The mixture A₁₀B₃ in a one-dimensional trap, with contact forces

Ten bosons A of mass 1 and three bosons B of mass 3 move in ℝ, each with p²/2m + ½mx² (ħ = ω = 1). A pair at distance r has V = −0.25δ(r) for AA, V = −0.5δ(r) for AB and V = 0 for BB. E is the ground-state energy.

Bounds, including those on the pairs' levels, are rounded outwards (lower ones down, upper ones up). The gap and percentages come from the printed numbers.

The total mass is 10 + 9 = 19. Post's identity makes H − 1/2 a sum of pair terms ½wp² + ½kr² + V, with k = mm′/19 and w = (m + m′)²/(19mm′). For gδ(r) the lowest level is η√(wk), where 2Γ(¾ − η/2)/Γ(¼ − η/2) = −γ and γ = g/(w³k)^¼.
pair | number | k | w | √(wk) | γ | η | level ≥
AA | 45 | 1/19 | 4/19 | 0.10526 | −1.67938 | −1.33283 | −0.1403
AB | 30 | 3/19 | 16/57 | 0.2105 | −2.05681 | −2.0604 | −0.4338
BB | 3 | 9/19 | 4/19 | 0.31579 | 0 | 0.50000 | 0.1578
So E ≥ 0.5 − 45 × 0.1403 − 30 × 0.4338 + 3 × 0.1578 = −18.3541.

The internal kinetic energy of A₁₀ and B₃ can be reshared, since any normalized mix of pᵢ − P/N, pⱼ − P′/N′ and two species' relative momentum is conjugate to r, with P and P′ their total momenta. A share s from N bosons of total mass M gives like pairs w = 4s/M, and n unlike pairs √w = Σ√(s(N − 1)²/Mn) + √((M + M′)²/19MM′n). A gives 0.495 (was 10/19) to AA and 0.505 (was 9/19) to AB; B gives 0.983 (was 10/19) to AB and 0.017 (was 9/19) to BB (30 ms to optimize).
pair | w, rounded down | √(wk) | γ | η | level ≥
AA | 0.495 × 2/5 ≥ 0.19800 | 0.1021 | −1.7584 | −1.4743 | −0.1506
AB | [√(0.505 × 27/100) + √(0.983 × 2/135) + √(19/2700)]² ≥ 0.32926 | 0.2280 | −1.82484 | −1.5976 | −0.3643
BB | 0.017 × 4/9 ≥ 0.0075555 | 0.05982 | 0 | 0.5000 | 0.0299
Now E ≥ 0.5 − 45 × 0.1506 − 30 × 0.3643 + 3 × 0.0299 = −17.1163.

From above take exp(−½Σar²), with a = 0.23 for AA, 0.74 for AB and 1 for BB. A pair has ⟨r²⟩ = (1/2)R and ⟨δ⟩ = 1/√(πR), where R is its resistance in a network of conductances a. Modes within A have stiffness 10 × 0.23 + 3 × 0.74 = 4.52 and within B have stiffness 10 × 0.74 + 3 × 1 = 10.4. Energies are rounded up.
pair | R | (1/4)a(1/m + 1/m′) | (1/4)kR | ⟨V⟩ | all such pairs
AA | 2/4.52 ≈ 0.4425 | 0.1150 | 0.0059 | −0.2120 | −4.0995
AB | (9/10)/4.52 + (2/3)/10.4 + 1/22.20 ≈ 0.3083 | 0.2467 | 0.0122 | −0.5080 | −7.4730
BB | 2/10.4 ≈ 0.1923 | 0.1667 | 0.0228 | 0 | 0.5685
With the centre of mass, E ≤ −10.5040.

So −17.1163 ≤ E ≤ −10.5040. The gap 6.6123 is 27% of the trial state's Σ|⟨V⟩| = 24.8, and resharing closed 16% of Post's. Gaussians of the unrounded widths overshoot the reshared levels by totals of 2.5366 for AA, 4.0659 for AB and 0.0082 for BB, leaving 0.0016 for the trial state's extra kinetic energy and rounding.

Changing only AB gives:
V for AB | A's share to AB | Post | reshared | upper
0.5δ(r) | 0.17 | 1.550 | 3.113 | 8.192
−0.25δ(r) | 0.326 | −7.717 | −6.958 | −3.821
−δ(r) | 0.687 | −58.687 | −47.438 | −29.944